Ground-state phase diagram of the lattice gas on the triangular lattice

The infinite triangular lattice consists of the integer points (x, y), with metric R² = x² + xy + y². Each site has an occupation n = 0 or 1, and H = Σ V nᵢnⱼ + Σ W nᵢnⱼnₖ − Σ μ nᵢ, counting each pair once, with couplings labelled by symmetry class. W acts on every image of the equilateral triangle (0,0), (1,0), (0,1) (2 per site).

class | R² | example | pairs per site
1 | 1 | (0,0) to (1,0) | 3

Bound the ground-state energy per site, E₀, for all real V₁, W and μ.

With spatial averages θ = ⟨n⟩, P = ⟨nᵢnⱼ⟩ and T = ⟨nᵢnⱼnₖ⟩, the energy per site is E = −μθ + 3V₁P₁ + 2WT. An inequality that holds in every state of a small cluster can be averaged over all the cluster's symmetry images. That makes it a linear constraint on these moments in any configuration, periodic or not. Below, a, b, c, … are the values on a cluster's sites, in order, and brackets give the classes of their pairs.

On the equilateral triangle a (0,0), b (1,0), c (0,1) [all pairs in class 1; abc in T], ⟨ab(1−c) + ac(1−b) + bc(1−a)⟩ = 3P₁ − 3T, so L₁ = P₁ − T ≥ 0.
On the sites of L₁, ⟨a(1−b)(1−c) + b(1−a)(1−c) + c(1−a)(1−b)⟩ = 3θ − 6P₁ + 3T, so L₂ = θ − 2P₁ + T ≥ 0.
On the sites of L₁, L₃ = ⟨(1−a)(1−b)(1−c)⟩ = 1 − 3θ + 3P₁ − T ≥ 0.

These, with the obvious T ≥ 0, enclose a polytope with 4 vertices. As E is linear, its least value at a vertex bounds E₀ from below.

vertex | k with Lₖ = 0 | θ | P₁ | T | E
I | 1, 2, 3 | 1 | 1 | 1 | 3V₁ + 2W − μ
II | 1, 2 | 0 | 0 | 0 | 0
III | 2, 3 | 2/3 | 1/3 | 0 | (3V₁ − 2μ)/3
IV | 1, 3 | 1/3 | 0 | 0 | −μ/3

Periodic structures realize these:
I: the full lattice.
II: the empty lattice.
III: vacancies only where x − y ≡ 0 mod 3 (3-site √3×√3 cell).
IV: particles only where x − y ≡ 0 mod 3 (3-site √3×√3 cell).

As all 4 are realized, the bound is always exact. A realized vertex is a ground state wherever no adjacent vertex (in brackets) is lower:
I: μ ≥ 3V₁ + 2W (II), μ ≥ 6V₁ + 6W (III), 2μ ≥ 9V₁ + 6W (IV).
II: 3V₁ + 2W ≥ μ (I), 3V₁ ≥ 2μ (III), μ ≤ 0 (IV).
III: 6V₁ + 6W ≥ μ (I), 2μ ≥ 3V₁ (II), μ ≥ 3V₁ (IV).
IV: 9V₁ + 6W ≥ 2μ (I), μ ≥ 0 (II), 3V₁ ≥ μ (III).

The last table starts from the box in which each moment has its own range, and admits the Lₖ by cluster size. It counts the region's vertices and those that a structure realizes. The searches whose results were kept took under 0.01 s, with candidate clusters and inequalities already listed.

inequalities | vertices | realized | relative volume
none | 8 | 2 | 54.0
up to 3 sites | 4 | 4 | 1.00